Handy–Bessis bounds for the well x⁸ + 4x³ + 4x

A particle on the whole line has H = ½p² + V, with V = x⁸ + 4x³ + 4x and ħ = m = 1. Bound the lowest level, E₀.

Bounds, including derived ones, are rounded outwards (lower ones down, upper ones up). Widths come from the printed numbers.

The lowest state has no node, so μₜ = ∫xᵗψ dx are the moments of a positive measure. For a test function h, (H − E)h = R with
  R = −0.5h″ + (x⁸ + 4x³ + 4x − E)h.
At E = E₀, ∫Rψ dx = 0. Taking h = xᵗ gives
  μₜ₊₈ + 4μₜ₊₃ + 4μₜ₊₁ − Eμₜ − 0.5t(t − 1)μₜ₋₂ = 0
With μ₀ = 1, in terms of E, μ₁, μ₂, μ₃, μ₄, μ₅ and μ₆,
  μ₈ = E − 4μ₁ − 4μ₃
  μ₉ = Eμ₁ − 4μ₂ − 4μ₄
  μ₁₀ = 1 + Eμ₂ − 4μ₃ − 4μ₅
  μ₁₁ = 3μ₁ + Eμ₃ − 4μ₄ − 4μ₆

Their Hankel matrix must be positive. For instance,
  μ₆μ₈ − μ₇² = Eμ₆ − 4μ₁μ₆ − 4μ₃μ₆ − μ₇² ≥ 0
  μ₈μ₁₀ − μ₉² = E − 4μ₁ + E²μ₂ − 4μ₃ − 4Eμ₃ − 4Eμ₅ − E²μ₁² + 4Eμ₁μ₂ + 16μ₁μ₃ + 8Eμ₁μ₄ + 16μ₁μ₅ − 16μ₂² − 4Eμ₂μ₃ − 32μ₂μ₄ + 16μ₃² + 16μ₃μ₅ − 16μ₄² ≥ 0
Where that fails, some h has R > 0, which the integral above forbids at E₀. At E = −5,
  h = x⁶ − 6x⁴ + 12x² + 6.8x + 3.6
  h″ = 30x⁴ − 72x² + 24
  R = x¹⁴ − 6x¹² + 12x¹⁰ + 10.8x⁹ + 3.6x⁸ − 20x⁷ + 5x⁶ + 24x⁵ − 17.8x⁴ + 62.4x³ + 123.2x² + 48.4x + 6
R is positive, with minimum 0.19 at x ≈ −1.12. As h > 0 too, the local energy E + R/h exceeds E, and E₀ > −5 (Barta).
At E = −2,
  h = x⁸ + 3x⁷ − x⁶ − 6x⁵ + 4x⁴ + 6x³ − 2x² + 3.4x + 0.3
  h″ = 56x⁶ + 126x⁵ − 30x⁴ − 120x³ + 48x² + 36x − 4
  R = x¹⁶ + 3x¹⁵ − x¹⁴ − 6x¹³ + 4x¹² + 10x¹¹ + 10x¹⁰ + 3.4x⁹ − 9.7x⁸ + 18x⁷ − 30x⁶ − 67x⁵ + 60.6x⁴ + 65.2x³ − 14.4x² − 10x + 2.6
R is positive, with minimum 0.26 at x ≈ −0.639. Here h changes sign at x ≈ −1.61 and −0.0832. Kept only where h < 0, so that hR < 0, the test function is a trial state of energy below E, so E₀ < −2.
The table has the best bounds found as more moments are used, each with an exactly checked h. Diagonalization guides the search for E. The interval's width is relative to the first excitation energy, E₁ − E₀ ≈ 4.88.

moments up to | matrix size | E₀ | width | seconds
x⁸ | 5 | ≥ −7.7 | — | 0.03
x¹⁰ | 6 | ≥ −7.7 | — | 0.03
x¹² | 7 | ≥ −5.8 | — | 0.03
x¹⁴ | 8 | [−4.5, 0.1] | 0.94 | 0.05
x¹⁶ | 9 | [−4.5, −2.4] | 0.43 | 0.06
x²⁰ | 11 | [−3.66, −3.17] | 0.10 | 0.07
x²⁴ | 13 | [−3.59, −3.490] | 0.020 | 0.1
x²⁸ | 15 | [−3.522, −3.503] | 0.0039 | 0.2
x³² | 17 | [−3.5187, −3.5151] | 7.4×10⁻⁴ | 0.2
x⁴⁰ | 21 | [−3.516506, −3.51639] | 2.4×10⁻⁵ | 0.5

Any positive factor may multiply both the measure and the test function, which changes the recursion. With moments up to x²⁴, and factors scaled to the diagonalized state's size:

factor | E₀ | width
exp(−0.1x²) | [−3.59, −3.489] | 0.021
exp(−0.3x²) | [−3.57, −3.482] | 0.018
exp(−0.7x²) | [−3.540, −3.46] | 0.016
exp(−0.05x⁴) | [−3.560, −3.496] | 0.013
exp(−0.1x⁴) | [−3.540, −3.498] | 0.0086
exp(−0.3x⁴) | [−3.5187, −3.511] | 0.0016

With the factor exp(−0.3x⁴),
  R = −0.5h″ + 1.2x³h′ + (x⁸ − 0.72x⁶ + 4x³ + 1.8x² + 4x − E)h
  μₜ₊₈ − 0.72μₜ₊₆ + 4μₜ₊₃ + 0.6(2t + 3)μₜ₊₂ + 4μₜ₊₁ − Eμₜ − 0.5t(t − 1)μₜ₋₂ = 0
At E = −4.5,
  h = x⁶ + 4x⁵ − 8x³ + 4x² + 2.8
  h′ = 6x⁵ + 20x⁴ − 24x² + 8x
  h″ = 30x⁴ + 80x³ − 48x + 8
  R = x¹⁴ + 4x¹³ − 0.72x¹² − 10.88x¹¹ + 4x¹⁰ + 9.76x⁹ + 24.92x⁸ + 35.2x⁷ − 13.516x⁶ − 9.2x⁵ − 30.2x⁴ − 48.8x³ + 23.04x² + 35.2x + 8.6
R is positive, with minimum 0.32 at x ≈ −1.11. Also h > 0, so E₀ > −4.5.
At E = −3,
  h = x⁶ − 3x⁵ + 8x³ − 2x² + 7x − 0.4
  h′ = 6x⁵ − 15x⁴ + 24x² − 4x + 7
  h″ = 30x⁴ − 60x³ + 48x − 4
  R = x¹⁴ − 3x¹³ − 0.72x¹² + 10.16x¹¹ − 2x¹⁰ + 5.24x⁹ − 1.96x⁸ − 24.44x⁷ + 23.288x⁶ + 26.2x⁵ + 36.6x⁴ + 65.4x³ + 21.28x² − 4.6x + 0.8
R is positive, with minimum 0.28 at x ≈ −0.784. Here h changes sign at x ≈ −1.61 and 0.0579, so E₀ < −3.

moments up to | E₀ with this factor | width | seconds
x⁸ | ≥ −7.0 | — | 0.02
x¹⁰ | [−5.0, 5.1] | 2.1 | 0.04
x¹² | [−4.9, −2.5] | 0.49 | 0.05
x¹⁴ | [−4.3, −3.15] | 0.24 | 0.05
x¹⁶ | [−3.65, −3.19] | 0.094 | 0.07
x²⁰ | [−3.557, −3.498] | 0.012 | 0.1
x²⁴ | [−3.5187, −3.511] | 0.0016 | 0.1
x²⁸ | [−3.5171, −3.51620] | 1.8×10⁻⁴ | 0.2
x³² | [−3.516493, −3.51639] | 2.1×10⁻⁵ | 0.2
x⁴⁰ | [−3.51646428, −3.5164630] | 2.6×10⁻⁷ | 0.5

Let E* be the lowest level for V = x⁸ + 4x³ + 2x. With test functions exp(−0.3x⁴) h,
  R = −0.5h″ + 1.2x³h′ + (x⁸ − 0.72x⁶ + 4x³ + 1.8x² + 2x − E)h
  μₜ₊₈ − 0.72μₜ₊₆ + 4μₜ₊₃ + 0.6(2t + 3)μₜ₊₂ + 2μₜ₊₁ − Eμₜ − 0.5t(t − 1)μₜ₋₂ = 0
  μ₈ = E − 2μ₁ − 1.8μ₂ − 4μ₃ + 0.72μ₆
  μ₉ = Eμ₁ − 2μ₂ − 3μ₃ − 4μ₄ + 0.72μ₇
  μ₁₀ = (625 + 450E − 900μ₁ − 810μ₂ + 625Eμ₂ − 3050μ₃ − 2625μ₄ − 2500μ₅ + 324μ₆)/625
At E = −3.4,
  h = x² + 0.7
  h′ = 2x
  h″ = 2
  R = x¹⁰ − 0.02x⁸ − 0.504x⁶ + 4x⁵ + 4.2x⁴ + 4.8x³ + 4.66x² + 1.4x + 1.38
R is positive, with minimum 0.41 at x ≈ −1.07. Also h > 0, so E* > −3.4.
At E = −0.6,
  h = x⁴ − 2x² + 1.6x
  h′ = 4x³ − 4x + 1.6
  h″ = 12x² − 4
  R = x¹² − 2.72x¹⁰ + 1.6x⁹ + 1.44x⁸ + 2.848x⁷ + 6.6x⁶ − 6x⁵ − 1.4x⁴ + 0.8x³ − 4x² + 0.96x + 2
R is positive, with minimum 0.25 at x ≈ −0.669. Here h changes sign at x ≈ −1.71 and 0, so E* < −0.6.
Moments up to x⁴⁰ put E* in [−1.75989011, −1.7598890], and E* − E₀ in [1.75657289, 1.75657528].